An off-centre donor in a flat parabolic wire and a perpendicular magnetic field

The confinement has ω_x = 0.25, and B = 1 lies along z. In effective atomic units and without spin, H = ½(p + A)² + 0.03125(x − 2)² − 1/r, with A = (0, x). Enclose E, the second level, in the 2D continuum.

Bounds, including intermediate ones, are rounded outwards (lower ones down, upper ones up). Gaps and percentages come from the printed numbers.

Expanded, H = H₀ − 1/r with H₀ = ½p² + 0.53125x² − 0.125x + x p_y + 0.125. Its normal modes have Ω⁴ − 1.0625Ω² = 0, or Ω = 0 and 1.0308. So its spectrum starts at E₀ ≈ 0.5154.

Giving 0.0245p² to the attraction puts its level n = 3/2 at −(2/9)/0.049. Then H₀ − 0.0245p² has Ω⁴ − 1.0104Ω² = 0, or Ω = 0 and 1.0052; and a classical minimum of −98/167, so it's at least −0.0843. Together, E ≥ −4.6195.

To prove E ≥ ε, show that H − ε has at most one negative eigenvalue. For a share t of the kinetic energy, write H − ε = [t(p² + λ²)/2 − 1/r] + W. The bracket is diagonal in the Sturmians, which are Coulomb functions with the common exponent λ and ⟨1/r⟩ = 1. Its entries are tλn − 1, with n = radial nodes + |m| + ½, so only the first few are negative. If W ≥ 0, then W ≥ WP(PWP)⁻¹PW for any projector P (Aronszajn), and with P on a few Sturmians that leaves a finite matrix.

Now P takes all Sturmians with n ≤ N. The upper bound is Rayleigh–Ritz's in the same shells, with its own λ, and both are checked in interval arithmetic.
N | functions | λ | t | lower | upper | gap/binding | seconds, given λ
3/2 | 4 | 10 | 0.045 | −2.2 | 0.25 | 4.1 | 0.02
5/2 | 9 | 8 | 0.043 | −1.2 | 0.14 | 2.2 | 0.02
9/2 | 25 | 6 | 0.041 | −0.51 | −0.023 | 0.81 | 0.02
13/2 | 49 | 6 | 0.034 | −0.28 | −0.065 | 0.36 | 0.02
19/2 | 100 | 4 | 0.042 | −0.129 | −0.0814 | 0.079 | 0.04
27/2 | 196 | 4 | 0.04 | −0.0874 | −0.08404 | 0.0056 | 0.1
39/2 | 400 | 4 | 0.04 | −0.084254 | −0.0842163 | 6.3e-5 | 0.4
51/2 | 676 | 5 | 0.034 | −0.08421859 | −0.08421817 | 7.0e-7 | 1
With E₀ ≈ 0.515388203, the binding energy obeys 0.59960637 ≤ E₀ − E ≤ 0.59960680, and relative gaps use its lower end. The earlier lower bound falls short of the best upper one by 756% (shared kinetic energy). For a host like ZnSe (mass 0.16, permittivity 9) the energy unit is 53.8 meV, so this level lies about 32.3 meV below E₀ at 74.3 T.

Keeping only the lowest angular momenta, at N = 27/2 and the same λ, with t searched afresh:
max abs(m) | its weight in ψ at N = 51/2 (uncertified) | lower | upper
0 | 0.0143 | none found | 1.097
1 | 0.7225 | none found | 0.077
2 | 0.0844 | none found | 0.059
3 | 0.1231 | none found | −0.046
4 | 0.0257 | −0.41 | −0.057

The best Ritz function's moments (uncertified) are ⟨1/r⟩ ≈ 0.769, ⟨x²⟩ ≈ 1.64, ⟨y²⟩ ≈ 1.42, ⟨x⟩ ≈ 0.712 and ⟨L_z⟩ ≈ −1.23.

Other levels, bounded the same way:
sector | level | lower | upper | level − E ≥ | ≤
all states | 1 | −1.82590 | −1.82587 | −1.74169 | −1.74165

Varying B:
B | E₀ | binding at least | at most
0.35 | 0.2151 | 0.39247 | 0.39248
0.7 | 0.3717 | 0.51108 | 0.51110
1 | 0.5154 | 0.59960 | 0.59961
1.4 | 0.7111 | 0.70413 | 0.70427